The hyperfine ground state of a trapped electron with 76 nuclei

A spin 1/2, S₁, has H = Σ A S₁·I (model values, MHz) with 8 × ³⁵Cl (I = 3/2, A = 50), 8 × ²³Na (I = 3/2, A = 30), 8 × ¹⁹F (I = 1/2, A = 24), 8 × ²³Na (I = 3/2, A = 12), 8 × ²³Na (I = 3/2, A = 10), 12 × ³⁹K (I = 3/2, A = 3) and 24 × ¹⁹F (I = 1/2, A = 2). Bound the lowest energy E₀.

Bounds are rounded outwards (lower ones down, upper ones up), term by term in the sums for δ. Errors come from the printed bounds.

E₀ is at least the sum of the minima of H's parts, and for spins a ≤ b a dot product lies between −a(b+1) and ab. Nucleus by nucleus, E₀ ≥ −8×50×(1/2)×(3/2 + 1) − 8×30×(1/2)×(3/2 + 1) − 8×24×(1/2)×(1/2 + 1) − 8×12×(1/2)×(3/2 + 1) − 8×10×(1/2)×(3/2 + 1) − 12×3×(1/2)×(3/2 + 1) − 24×2×(1/2)×(1/2 + 1) = −1245.

Call the groups' total spins S₂ to S₈. A star of bonds has no sign problem, so by Perron–Frobenius the ground state has each at its largest size, K = 8×3/2 = 12 for S₂, 8×3/2 = 12 for S₃, 8×1/2 = 4 for S₄, 8×3/2 = 12 for S₅, 8×3/2 = 12 for S₆, 12×3/2 = 18 for S₇ and 24×1/2 = 12 for S₈. Lieb–Mattis gives its total spin, S = |12 + 12 + 4 + 12 + 12 + 18 + 12 − 1/2| = 163/2. The collinear state gives E₀ ≤ −(1/2)×(50×12 + 30×12 + 24×4 + 12×12 + 10×12 + 3×18 + 2×12) = −699, and group by group E₀ ≥ −50×(1/2)×(12 + 1) − 30×(1/2)×(12 + 1) − 24×(1/2)×(4 + 1) − 12×(1/2)×(12 + 1) − 10×(1/2)×(12 + 1) − 3×(1/2)×(18 + 1) − 2×(1/2)×(12 + 1) = −764.5.

Slice the couplings into nested layers, each with one coupling to a sum of spins S(…):
  20 S₁·S₂ ≥ −20×(1/2)×(12 + 1) = −130
  6 S₁·S(2,3) ≥ −6×(1/2)×(24 + 1) = −75
  12 S₁·S(2,3,4) ≥ −12×(1/2)×(28 + 1) = −174
  2 S₁·S(2,3,4,5) ≥ −2×(1/2)×(40 + 1) = −41
  7 S₁·S(2…6) ≥ −7×(1/2)×(52 + 1) = −185.5
  S₁·S(2…7) ≥ −1×(1/2)×(70 + 1) = −35.5
  2 S₁·S(2…8) ≥ −2×(1/2)×(82 + 1) = −83
So E₀ ≥ −724.

For spin 1/2 and A > 0 the ground state has every group up and the central spin down, mixed with single flip-flops. Its energy is −ΣAK/2 − δ, where the secular equation reads δ = Σ A²K/(2ΣAK + 2δ − A). Here 2ΣAK = 2796 and A²K = 50²×12 = 30000, 30²×12 = 10800, 24²×4 = 2304, 12²×12 = 1728, 10²×12 = 1200, 3²×18 = 162, 2²×12 = 48. The right side falls with δ, so upper and lower bounds alternate, starting from half the largest A:
  δ ≤ 25 gives δ ≥ 30000/2796 + 10800/2816 + 2304/2822 + 1728/2834 + 1200/2836 + 162/2843 + 48/2844 ≥ 10.72 + 3.83 + 0.81 + 0.6 + 0.42 + 0.05 + 0.01 = 16.44
  δ ≥ 16.44 gives δ ≤ 30000/2778.88 + 10800/2798.88 + 2304/2804.88 + 1728/2816.88 + 1200/2818.88 + 162/2825.88 + 48/2826.88 ≤ 10.8 + 3.86 + 0.83 + 0.62 + 0.43 + 0.06 + 0.02 = 16.62
  δ ≤ 16.62 gives δ ≥ 30000/2779.24 + 10800/2799.24 + 2304/2805.24 + 1728/2817.24 + 1200/2819.24 + 162/2826.24 + 48/2827.24 ≥ 10.794 + 3.858 + 0.821 + 0.613 + 0.425 + 0.057 + 0.016 = 16.584
  δ ≥ 16.584 gives δ ≤ 30000/2779.168 + 10800/2799.168 + 2304/2805.168 + 1728/2817.168 + 1200/2819.168 + 162/2826.168 + 48/2827.168 ≤ 10.795 + 3.859 + 0.822 + 0.614 + 0.426 + 0.058 + 0.017 = 16.591
So E₀ ≥ −(2796/4 + 16.591) = −715.591, and E₀ ≤ −715.584.

From above, couple spins of sizes a and b to c (a ⊗ b → c), step by step. In a coupled state Sᵢ acts as gᵢS(X) (projection theorem), with g = 1 at first. Joining X to Y adds the energy G times the product S(X)·S(Y), where G = Σ A gᵢgⱼ over the bonds between them:
  Align S(2,3,4) to 28: g = 1/7 for spin 4 and 3/7 for spin 12.
  Align S(5,6,7,8) to 54: g = 2/9 for spin 12 and 1/3 for spin 18.
  S₁ with S(2,3,4), 1/2 ⊗ 28 → 55/2: product (783.75 − 0.75 − 812)/2 = −14.5, G = 50×(3/7) + 30×(3/7) + 24×(1/7) = 264/7, energy −3828/7; g scales by (0.75 − 14.5)/783.75 = −1/57 and 58/57.
  S(1,2,3,4) with S(5,6,7,8), 55/2 ⊗ 54 → 163/2: product (6723.75 − 783.75 − 2970)/2 = 1485, G = 12×(−1/57)×(2/9) + 10×(−1/57)×(2/9) + 3×(−1/57)×(1/3) + 2×(−1/57)×(2/9) = −1/9, energy −165.
So E₀ ≤ −3828/7 − 165 = −4983/7, with S = 163/2.

Diagonalizing 8 states certifies −715.5876 ≤ E₀ ≤ −715.5875 MHz. Measured from the upper end, and relative to the 16.5875 that it gains below the collinear state, the errors are 3192% for nuclei, 295% for groups, 51% for layers, 0.021% for δ's lower bound on E₀ and 22% for the coupled state. At total Sᶻ = 163/2, ⟨Sᶻ⟩ ≈ −0.488 for S₁, 11.992 for S₂, 11.997 for S₃, 3.999 for S₄, 12.000 for S₅, 12.000 for S₆, 18.000 for S₇ and 12.000 for S₈.